Two-dimensional H₂⁺ at a bond length of 0.5: finding a lower bound with a short, complete proof

An electron moves in the xz plane around two fixed nuclei on the z axis: A, of charge 1, at z = −0.25, and B, of charge 1, at z = 0.25. Its distances are a from A and b from B. E is the ground-state energy. In atomic units, without the constant Coulomb energy between A and B,
  H = −∇²/2 + V, with V = −1/a − 1/b.
A large variational calculation gives E ≈ −4.82158 (computed), and the continuum starts at 0. The task is to prove a lower bound without a basis set.

The configurations are |a − b| ≤ 0.5 ≤ a + b. Let c = (a² + b² − 0.25)/(2ab), the cosine of the angle between the directions to A and B. The lowest state is unique and has no nodes, so it is a function of a and b that is symmetric in a and b. With Δ = ∇²,
  |∇a|² = 1, |∇b|² = 1, ∇a·∇b = c, Δa = 1/a, Δb = 1/b.

The local energy of φ = exp(−S) is
  W = Hφ/φ = V + ΔS/2 − |∇S|²/2.
For any state ψ of this form, integration by parts gives ⟨ψ|H − W|ψ⟩ = ∫|∇ψ − ψ∇φ/φ|²/2 ≥ 0, so E ≥ inf W (Barta's inequality). Here S must be finite inside the region. It may have cusps, but no kink across a line, which would add a delta function to W. To be checked by hand, the proof must be short, so allow at most 20 terms in the numerator of W minus a constant, as one fraction in a and b. Limits are for ε → 0⁺. Proved bounds are rounded outwards.

A beam search adds simple terms to S one at a time, within that limit, with constants sized from the variational calculation. At each step it keeps up to three forms of S, judged by their gap to the computed E and the length of the numerator, and in all it tries about 13. The steps below retrace the winning form, and show in hindsight that all but the last fall short of the final bound. Each new term is compared with others that are picked afterwards, from those that do clearly worse, or from the best few of those that are too long for the search.

Start with S = α(a + b), for which
  W = (α − 2)/(2a) + (α − 2)/(2b) − α² − α²c.
A search over simple configurations finds a few that bound inf W from above.
  At a = 0.5 + ε, b = ε (at B), εW tends to C₁ = α/2 − 1, which must not be negative.
  At a = 0.7, b = 0.2 (on the axis, on the side of B), W is W₁ = −2α² + 45α/14 − 45/7.
So inf W ≤ W₁ + 5C₁ = −2α² + 40α/7 − 80/7 = −360/49 − 2(7α − 10)²/49. Whatever the coefficients, that is at most −7.3.

Some candidates for a term βf, with all the coefficients optimized (computed):
  f | terms in the numerator | best β | inf W
  ln(0.2 + ab) | 20 | 0.50 | −5.8
  (a − b)² | 11 | −0.61 | −5.0
  (a − b)⁴ | 27 | −0.96 | −6.0
  ab/(0.5 + a + b) | 21 | 2.5 | −5.3
The winning form has f = (a − b)², for which Δf = 8 − 2a/b − 2b/a − 4c, so that S = α(a + b) + β(a − b)².
The optimum has α ≈ 1.45 and β ≈ −0.611. To leave room to round the coefficients, aim for E ≥ −5.03.

Round the coefficients to fractions one at a time, optimizing the rest again. Repeat with larger denominators, and keep the shortest proof found. With S = 22(a + b)/15 − 3(a − b)²/5,
  ∂S/∂a = 22/15 − 6(a − b)/5
  ∂S/∂b = 22/15 + 6(a − b)/5
  ΔS = 22/(15a) + 22/(15b) − 24/5 + 6a/(5b) + 6b/(5a) + 12c/5
Multiply W + 5.03 by D = 900ab, which is positive, one part at a time:
  D(V + 5.03) = −900a − 900b + 4527ab
  DΔS/2 = −135 + 660a + 660b + 1080a² − 2160ab + 1080b²
  D|∇S|²/2 = 8ab(11 − 9a + 9b)² + 2(11 + 9a − 9b)(11 − 9a + 9b)(−1 + 4a² + 4b²) + 8ab(11 + 9a − 9b)²
    = −242 + 1130a² + 1612ab + 1130b² − 648a⁴ + 2592a³b − 3888a²b² + 2592ab³ − 648b⁴
  N = D(W + 5.03) = 107 − 240a − 240b − 50a² + 755ab − 50b² + 648a⁴ − 2592a³b + 3888a²b² − 2592ab³ + 648b⁴
W is lowest near a = 0.58, b = 0.17, so try simple squares, including some that are small there, along with factors that can't be negative in any configuration, and choose among them by linear programming:
  N = 18(1 − 6a² + 12ab − 6b²)² + 79(3 − 4a − 4b)²/8 + (1 − 5b)²/4 + (b − 2a)²/4 + (1 + 26a + 6b)(−0.5 + a + b)/4 + a²/2
In the final forms, every term is a product of squares and of factors that are nonnegative in the allowed ranges, so W ≥ −5.03 everywhere, and E ≥ −5.03.